The saturation field of the extended Hubbard model on the diamond chain with flux π

Spin-½ electrons move on an infinite one-dimensional lattice with sites A, B and C in each cell. Each cell's bonds, with the far end's cell offset in brackets, are A–B, A–C, B–A(1), with t = 1; C–A(1), with t = −1. Coordination numbers are 4 for A, and 2 for B and C.

  H = Σ_bonds [−t T_ij + V q_i q_j] + Σ_sites (U/2) q_i²,

with T_ij = Σ_σ (c†_iσ c_jσ + h.c.) and q_i = n_i − 1. Here V = −0.5 and U = 10. There is n = 1 electron per site. A field adds −ω times the total Sᶻ. What is the least ω = ω_c at which the state with all spins up is a ground state?

Bounds are rounded outwards (lower ones down, upper ones up), and Lanczos's values of Δ up; a tiny safety margin can shift even round values. Percentages come from the printed bounds.

A lower bound on ω_c. The polarized state cannot hop, and is an eigenstate of H with energy 0 per site. If one flipped spin changes H by Δ, a dilute gas of them wins for ω < −Δ. Apply 2 S⁻_A − S⁻_B − S⁻_C, summed over the cells R with phase exp(ikR) at k = 0. Lanczos's recursion from this state has the diagonal elements 0, 10.5, 10 and squared couplings 12, 4. Two vectors give Δ = 5.25 − √(27.5625 + 12) ≤ −1.0398, and three give −1.0705.
A larger basis has every configuration, up to translation, that H reaches in a few steps from a flip within one site. With 113 of them, the lowest Δ is about −1.071 at k = 0, −1.057 at π/6, −1.016 at π/3, −0.952 at π/2, −0.873 at 2π/3, −0.797 at 5π/6 and −0.761 at π. At k = 0 the proved bounds are:
steps | configurations | ω_c is at least
1 | 11 | 1.0398
2 | 23 | 1.0705
Going on to 113 configurations adds nothing at this precision.
The flip can also fall apart. A hole at k = 0 changes H by at most 3.0000, and a distant down electron at k = 0 by at most 3.0000, which together prove nothing.

An upper bound. Spread the terms of one cell of H − ωSᶻ over equivalent places in a cluster operator h. The whole is then a positive sum of symmetric copies of h, so if all spins up is lowest in each, it is an exact ground state. The table has the least ω for which this was proved, with each type of term's total shared equally and with the shares optimized. The equivalent sites are B ~ C. Symmetries may change signs of c, so within a type a hopping on a bond of opposite t counts with a minus sign. Sites are named by position, so B1 is site B of cell 1.
row | sites | bonds | equal weights | optimized | excess over 1.0705 | seconds
(a) | A0 B0 | 1 | 2.341 | 2.341 | 119% | <0.1
(b) | A0 B0 C0 | 2 | 1.954 | 1.954 | 83% | <0.1
(c) | A0 B0 A1 | 2 | 1.686 | 1.686 | 57% | <0.1
(d) | A0 B0 C0 A1 | 4 | 1.334 | 1.334 | 25% | <0.1
(e) | A0 B0 C0 A1 B1 | 5 | 1.501 | 1.192 | 11% | 0.4
(f) | A0 B0 C0 A1 B1 C1 | 6 | 1.614 | 1.094 | 2.2% | 1
(g) | A0 B0 C0 A1 B1 C1 A2 | 8 | 1.509 | 1.073 | 0.23% | 3

Row (a), with sites numbered from 1 as listed, has bonds 12. At ω = 2.35, take
  h = −4 T_12 + 5 q_1² + 10 q_2² − 2 q_1 q_2 − 2.35 Sᶻ_1 − 4.7 Sᶻ_2.
All spins up has −3.525. With Sᶻ lower by ½, 1, 3/2, … the lowest levels exceed that by about 4.21, 0.01, 8.35, 7.05. So ω_c ≤ 2.35. The table's 2.341 has a separate certificate, not shown, with less rounded coefficients.

Row (b) has bonds 12 13. At ω = 1.96, take
  h = −4(T_12 + T_13)/2 + 5 q_1² + 10(q_2² + q_3²)/2 − 2(q_1 q_2 + q_1 q_3)/2 − 1.96 Sᶻ_1 − 3.92(Sᶻ_2 + Sᶻ_3)/2.
All spins up has −2.94. The levels exceed that by about 3.15, 0.006, 4.20, 1.97, 7.07, 5.88. So ω_c ≤ 1.96. The table's 1.954 has a separate certificate.

Row (e) has bonds 12 13 24 34 45. At ω = 1.2, take
  h = −0.852 T_12 − 0.838 T_13 − 1.019 T_24 + 1.03 T_34 − 0.261 T_45 + 0.002 q_1² + 4.998 q_4² + 5.057 q_2² + 5.005 q_3² − 0.062 q_5² − 2.581 q_1 q_2 − 2.495 q_1 q_3 + 0.516 q_2 q_4 + 0.345 q_3 q_4 + 2.215 q_4 q_5 − 0.513 Sᶻ_1 − 0.687 Sᶻ_4 − 1.122 Sᶻ_2 − 1.12 Sᶻ_3 − 0.158 Sᶻ_5.
All spins up has −1.8. The levels exceed that by about 0.003, 0.005, 0.02, 0.01, 0.19, 0.38, 1.46, 1.90, 3.06, 3.60. So ω_c ≤ 1.2. The table's 1.192 has a separate certificate.

Row (f) has bonds 12 13 24 34 45 46. At ω = 1.1, take
  h = −0.819 T_12 − 0.811 T_13 − 0.959 T_24 + 0.97 T_34 − 0.441(T_45 + T_46)/2 + 0.022 q_1² + 4.978 q_4² + 4.852 q_2² + 4.83 q_3² + 0.318(q_5² + q_6²)/2 − 3.168 q_1 q_2 − 3.109 q_1 q_3 + 0.012 q_2 q_4 − 0.129 q_3 q_4 + 4.394(q_4 q_5 + q_4 q_6)/2 − 0.458 Sᶻ_1 − 0.642 Sᶻ_4 − 0.986 Sᶻ_2 − 0.986 Sᶻ_3 − 0.228(Sᶻ_5 + Sᶻ_6)/2.
All spins up has −1.65. The levels exceed that by about 0.002, 0.003, 0.006, 0.008, 0.12, 0.18, 0.34, 0.46, 1.38, 1.79, 2.82, 3.30. So ω_c ≤ 1.1. The table's 1.094 has a separate certificate.

Row (g) is best, and equal weights reach only 1.334. Result: 1.0705 ≤ ω_c ≤ 1.073. So no larger complex can lie more than 0.0025 per flip below the best of the trial states. The upper bound comes from row (g), by a separate certificate that is not shown.